Shooting with a truncated series for a Coulomb-plus-linear potential in three dimensions

(a) A particle in three dimensions has H = −∇² + V with V = r/2 − 16/r (ħ²/2m = 1). E₀ is its lowest energy. Enclose E₀ with a few terms of a Taylor series.
(b) E₀ is its lowest energy with angular momentum ℓ = 1. The rest is as in (a).
(c) E₀ is its lowest energy with angular momentum ℓ = 3. The rest is as in (a).

Bounds are rounded outwards (lower ones down, upper ones up). Gaps and percentages come from the rounded numbers as printed.

(a) The ground state has no node, so work among radial states. Here ∇²ψ = ψ″ + 2ψ′/r, with weight r².

Solve (H − E)Pφ = 0 by a series P = Σcₙrⁿ with c₀ = 1, and cut it off, leaving (H − E)Pφ = Rφ. If P > 0 and R ≥ 0, Barta's inequality gives E₀ ≥ E. If R ≤ 0 up to a first zero of P, then Pφ cut off there is a trial state, and E₀ ≤ E.

With E = −64 and φ = e^(−8r), n(n + 1)cₙ = (16n − 16)cₙ₋₁ + (1/2)cₙ₋₃. So c₁ = 0/2 = 0 and c₂ = 0/6 = 0. Stopping there,
  P = 1 > 0
  R = r/2 ≥ 0
so E₀ ≥ −64.

With E = −639/10 and φ = e^(−8r), n(n + 1)cₙ = (16n − 16)cₙ₋₁ − (1/10)cₙ₋₂ + (1/2)cₙ₋₃. So c₁ = 0/2 = 0 and c₂ = (−1/10)/6 = −1/60. Stopping there,
  P(10) = 1 − 5/3 < 0
  −R = r³/120 − r²/600 + r/30 = (1/120)r(r − 1/10)² + 133r/4000 ≥ 0 up to r = 10
so E₀ ≤ −639/10 = −63.9.

So −64.000 ≤ E₀ ≤ −63.900, a gap of 0.16% of the kinetic energy (64.1). Numerically (uncertified) E₀ ≈ −63.9063. On the same scale the lower bound misses it by 0.15%, and the upper by 0.0098%.

(b) Writing ψ = rYf(r), with Y a spherical harmonic, makes f a radial function in 5 dimensions, with ∇²f = f″ + 4f′/r and weight r⁴.

With E = −63/4 and φ = e^(−4r), n(n + 3)cₙ = (8n − 8)cₙ₋₁ − (1/4)cₙ₋₂ + (1/2)cₙ₋₃. So c₁ = 0/4 = 0, c₂ = (−1/4)/10 = −1/40 and c₃ = (−2/5 + 1/2)/18 = 1/180. Stopping there,
  P = r³/180 − r²/40 + 1 = (r − 7)²(r/180 + 1/49) + 571r²/17640 + 17r/1260 > 0
  R = r⁴/360 − r³/72 + 67r²/480 = (1/360)r²(r − 5/2)² + 11r²/90 ≥ 0
so E₀ ≥ −63/4 = −15.75.

With E = −47/3 and φ = e^(−4r), n(n + 3)cₙ = (8n − 8)cₙ₋₁ − (1/3)cₙ₋₂ + (1/2)cₙ₋₃. So c₁ = 0/4 = 0 and c₂ = (−1/3)/10 = −1/30. Stopping there,
  P(7) = 1 − 49/30 < 0
  −R = r³/60 − r²/90 + r/30 = (1/60)r(r − 1/3)² + 17r/540 ≥ 0 up to r = 7
so E₀ ≤ −47/3 < −15.666.

So −15.750 ≤ E₀ ≤ −15.666, a gap of 0.52% of the kinetic energy (16.3). Numerically (uncertified) E₀ ≈ −15.6893. On the same scale the lower bound misses it by 0.37%, and the upper by 0.14%.

(c) Writing ψ = r³Yf(r), with Y a spherical harmonic, makes f a radial function in 9 dimensions, with ∇²f = f″ + 8f′/r and weight r⁸.

With E = −16/5 and φ = e^(−5r/2), n(n + 7)cₙ = (5n − 1)cₙ₋₁ − (61/20)cₙ₋₂ + (1/2)cₙ₋₃. So c₁ = 4/8 = 1/2 and c₂ = (9/2 − 61/20)/18 = 29/360. Stopping there,
  P = 29r²/360 + r/2 + 1 > 0
  R = 29r³/720 + 31r²/7200 + 37r/360 ≥ 0
so E₀ ≥ −16/5 = −3.2.

With E = −11/4 and φ = e^(−2r), n(n + 7)cₙ = (4n − 4)cₙ₋₁ − (5/4)cₙ₋₂ + (1/2)cₙ₋₃. So c₁ = 0/8 = 0 and c₂ = (−5/4)/18 = −5/72. Stopping there,
  P(5) = 1 − 125/72 < 0
  −R = 5r³/144 − 25r²/288 + r/18 = (5/144)r(r − 5/4)² + r/768 ≥ 0 up to r = 5
so E₀ ≤ −11/4 = −2.75.

So −3.20 ≤ E₀ ≤ −2.75, a gap of 9.1% of the kinetic energy (4.95). Numerically (uncertified) E₀ ≈ −2.943. On the same scale the lower bound misses it by 5.2%, and the upper by 3.9%.